The Neumann gap of a polyomino of 24 squares

· · A · · B · · ·
· · C D E F G H ·
· I J K L M N · ·
O P Q · R S T U V
· · · · W X · · ·

With ∂ψ/∂n = 0 on the boundary of these 24 unit squares, the continuum −∇² has λ₁ = 0. Bound λ₂. Does the Payne–Weinberger bound for convex regions survive?

Bounds are rounded outwards (lower ones down, upper ones up). Widths come from the printed bounds.

Let m be the mean of ψ on a square. Over adjacent pairs, Σ(m − m′)² ≤ ∫|∇ψ|², and the variance within the squares is at most ∫|∇ψ|²/π². Adding the variances between and within them gives 1/λ₂ ≤ 1/a + 1/π², where a is the gap of the squares' graph Laplacian.

Dropping CJ, DK, FM, GN, PQ, RS, ST and WX leaves a tree. Join every pair of squares by its path. By Cauchy–Schwarz, 24/a is at most the largest total length of the paths through one link.

link | smaller side | sizes | each side's summed distances to it | total length
EL | ABCDEFGH | 8, 16 | 14, 41 | 8×16 + 16×14 + 8×41 = 680
LM | MNSTUVX | 7, 17 | 13, 43 | 7×17 + 17×13 + 7×43 = 641
KL | IJKOPQ | 6, 18 | 12, 45 | 6×18 + 18×12 + 6×45 = 594
JK | IJOPQ | 5, 19 | 7, 63 | 5×19 + 19×7 + 5×63 = 543
MN | NTUV | 4, 20 | 6, 63 | 4×20 + 20×6 + 4×63 = 452
EF | BFGH | 4, 20 | 4, 63 | 4×20 + 20×4 + 4×63 = 412
IJ | IOP | 3, 21 | 3, 83 | 3×21 + 21×3 + 3×83 = 375
NT | TUV | 3, 21 | 3, 83 | 3×21 + 21×3 + 3×83 = 375
DE | ACD | 3, 21 | 3, 65 | 3×21 + 21×3 + 3×65 = 321
IP | OP | 2, 22 | 1, 104 | 2×22 + 22×1 + 2×104 = 274
TU | UV | 2, 22 | 1, 104 | 2×22 + 22×1 + 2×104 = 274
CD | AC | 2, 22 | 1, 86 | 2×22 + 22×1 + 2×86 = 238
FG | GH | 2, 22 | 1, 84 | 2×22 + 22×1 + 2×84 = 234
MS | SX | 2, 22 | 1, 70 | 2×22 + 22×1 + 2×70 = 206
LR | RW | 2, 22 | 1, 60 | 2×22 + 22×1 + 2×60 = 186
OP | O | 1, 23 | 0, 126 | 23 + 126 = 149
UV | V | 1, 23 | 0, 126 | 23 + 126 = 149
AC | A | 1, 23 | 0, 108 | 23 + 108 = 131
GH | H | 1, 23 | 0, 106 | 23 + 106 = 129
SX | X | 1, 23 | 0, 92 | 23 + 92 = 115
JQ | Q | 1, 23 | 0, 88 | 23 + 88 = 111
BF | B | 1, 23 | 0, 86 | 23 + 86 = 109
RW | W | 1, 23 | 0, 82 | 23 + 82 = 105

So a ≥ 3/85 and λ₂ ≥ 0.0351. The full Laplacian has the diagonal (1, 1, 3, 3, 3, 4, 3, 1, 2, 4, 3, 4, 4, 3, 1, 3, 2, 3, 4, 3, 2, 1, 2, 2). With 0.112 taken off it, the pivots are 0.888, 0.888, 1.76, 2.32, 2.46, 2.35, 2.46, 0.482, 1.89, 2.62, 1.72, 2.44, 2.60, 1.34, 0.888, 1.05, −0.510, 2.70, 3.07, 1.77, 1.32, 0.133, 1.40, 0.038. Only Q's is negative, so a > 0.112 and λ₂ ≥ 0.110. From above, try a bilinear ψ with these corner values:

  ·   ·  13  13   ·  −7  −6   ·   ·   ·
  ·   ·  13  11   3  −5  −8 −11 −12   ·
  ·  20  16  10   3  −4  −9 −11 −12   ·
 24  22  19  14   0  −6 −10 −14 −18 −19
 24  23  20  19  −7  −8 −11 −15 −18 −19
  ·   ·   ·   ·  −9  −9 −10   ·   ·   ·

Summed from A to X, ∫|∇ψ|² = (16 + 22 + 118 + 340 + 340 + 100 + 40 + 6 + 112 + 256 + 712 + 292 + 136 + 82 + 16 + 60 + 124 + 220 + 88 + 102 + 76 + 6 + 16 + 28)/6 = 1654/3, ∫ψ² = (5632 + 1528 + 5680 + 1810 + 190 + 1570 + 3442 + 4764 + 13396 + 7960 + 1984 + 256 + 1960 + 4396 + 19468 + 15906 + 11722 + 1096 + 2800 + 5676 + 9544 + 12324 + 2458 + 3262)/36 = 34706/9 and ∫ψ = 3/4. Without its mean, ψ gives λ₂ ≤ 0.143. On triangles of diameter h, Crouzeix–Raviart elements with Liu's correction, and conforming linear ones, give these lower and upper bounds:

h | edges | lower | upper | width/upper | time
1 | 161 | 0.120 | 0.145 | 17% | 10 ms
1/2 | 610 | 0.1266 | 0.1362 | 7.0% | 30 ms
1/4 | 2372 | 0.1293 | 0.1331 | 2.9% | 50 ms
1/8 | 9352 | 0.1304 | 0.1320 | 1.2% | 0.5 s (also bounding λ₃ to λ₆)

The farthest corners are 9 apart across and 1 in height. For a convex region, Payne and Weinberger would give λ₂ ≥ π²/82 = 0.120. Here it happens to hold, since λ₂ ≥ 0.1304.